How low can the lattice energy of rigid-ion Ba₂SiO₄ be, over all crystal structures?

Ions are modelled as classical hard spheres with central point charges: Ba²⁺ of radius 1.4 Å, Si⁴⁺ of radius 0.35 Å and O²⁻ of radius 1.4 Å. Two ions that don't overlap have the energy Z_i Z_j/r, with r in Å, so the unit is e²/(4πε₀ Å), about 14.4 eV. The radii only define a model, which needn't reproduce a real compound. Bound E₀, the infimum of the Ewald energy per formula unit over all periodic arrangements with the composition Ba₂SiO₄, at any density and with any cell.

Bounds are rounded outwards (lower ones down, upper ones up), and the separate crystals' energies up. Gaps come from the printed bounds, as does the final percentage saved, which is rounded up.

Onsager spreads each charge over its ion's surface. By Newton's theorem no pair energy changes, and the total with the self-energies Z²/(2R) is a nonnegative field energy. So E₀ ≥ −(8/1.4 + 16/0.35 + 16/1.4)/2 ≈ −(5.7143 + 45.7143 + 11.4286)/2 ≥ −31.5. Shells of like sign may overlap, since that only lowers their repulsion. So the cations' shells can grow by δ if the anions' shrink by δ. The best δ solves 8/(1.4 + δ)² + 16/(0.35 + δ)² = 16/(1.4 − δ)², and δ = 0.55 gives E₀ ≥ −(8/1.95 + 16/0.9 + 16/0.85)/2 ≈ −(4.1026 + 17.7778 + 18.8235)/2 ≥ −20.36.

The contact distances are Ba–Ba 2.8, Ba–Si 1.75, Ba–O 2.8, Si–Si 0.7, Si–O 1.75, O–O 2.8, and the radius ratios are 1.00 and 0.25. Each structure type (or its antitype) below has its free parameters tuned within a range and is shrunk until ions touch. Only the nearest shells are listed.
type | O around Ba | O around Si | touching, to 0.5% | volume (Å³) | E, at most
K₂NiF₄ (c/a = 3.42) | 9 at 2.80–2.82, 16 at 4.85–4.86 | 6 at 1.98, 16 at 4.43 | Ba–O, O–O | 106 | −15.00
spinel | 6 at 2.80, 6 at 4.48 | 4 at 2.01, 12 at 4.33 | Ba–O | 146 | −13.85
The first is I4/mmm with a = 3.965 and c/a = 3.415, Ba at (0, 0, 0.354), Si at (0, 0, 0), O at (0, 1/2, 0) and (0, 0, 0.146). Separate crystals, 2 BaO (CsCl type, −2.518 each) + SiO₂ (ideal cristobalite type, −10.179), give −15.21, which is lower.
The K₂NiF₄ type lies 5.36 above the better smearing bound. No shells overlap in it, so all of that is field energy.

More generally, replace each pair energy by a smooth h_ij(r) that is no larger beyond contact. If the matrix of Fourier transforms ĥ_ij(k) is positive semidefinite, the sum of h over all pairs and self-pairs is a sum of squares over k, so E₀ ≥ −[2h_BaBa(0) + h_SiSi(0) + 4h_OO(0)]/2. A semidefinite program takes h_ij as a Gaussian-smoothed pair energy plus a polynomial in r² times a Gaussian, and interval arithmetic verifies it. Its dual is the relaxed optimum, a set of neighbour shells (uncertified, and counted only above 0.02 neighbours) that no crystal need have. Gaps are relative to the best lattice energy found.
method | O touching Ba | O touching Si | h_BaBa(0), h_SiSi(0), h_OO(0) | lower bound | gap | seconds (per Gaussian width)
ionic radii | – | – | 2.857, 45.714, 2.857 | −31.5 | 107% | –
shifted radii | – | – | 2.051, 17.778, 4.706 | −20.36 | 34% | –
degree 3 | 3.61 | 8.92 | 1.807, 13.312, 4.591 | −17.65 | 16% | 1.5
degree 7 | 3.37 | 7.95 | 1.746, 12.740, 4.499 | −17.12 | 13% | 2.0
degree 15 | 3.29 | 7.88 | 1.728, 12.724, 4.482 | −17.06 | 12% | 7.1
degree 23 | 3.28 | 7.88 | 1.728, 12.724, 4.481 | −17.06 | 12% | 8.5
So −17.06 ≤ E₀ ≤ −15.21.

nearest shells | relaxed optimum | K₂NiF₄ type
Ba around Ba | 2.86 at 4.92, 2.32×10⁴ at 9.81 | 9 at 3.95–3.97, 8 at 5.60–5.61
Si around Ba | 2.94 at 3.88, 6.34 at 6.00 | 4 at 3.43, 1 at 4.79
O around Ba | 3.28 at 2.80, 6.06 at 4.53 | 9 at 2.80–2.82, 16 at 4.85–4.86
Si around Si | 9.65 at 2.87, 3.3 at 3.47 | 4 at 3.97, 4 at 5.61
O around Si | 7.88 at 1.75, 24.3 at 3.41 | 6 at 1.98, 16 at 4.43
O around O | 12.6 at 2.80, 11.5 at 4.33 | 6 at 2.80, 6.5 at 3.95–3.97
Without the hard cores between like charges, the bound falls to −18.22, and the optimum has O–O pairs at 2.23.

So forming Ba₂SiO₄ from the separate crystals above can save at most 13% of their lattice energy.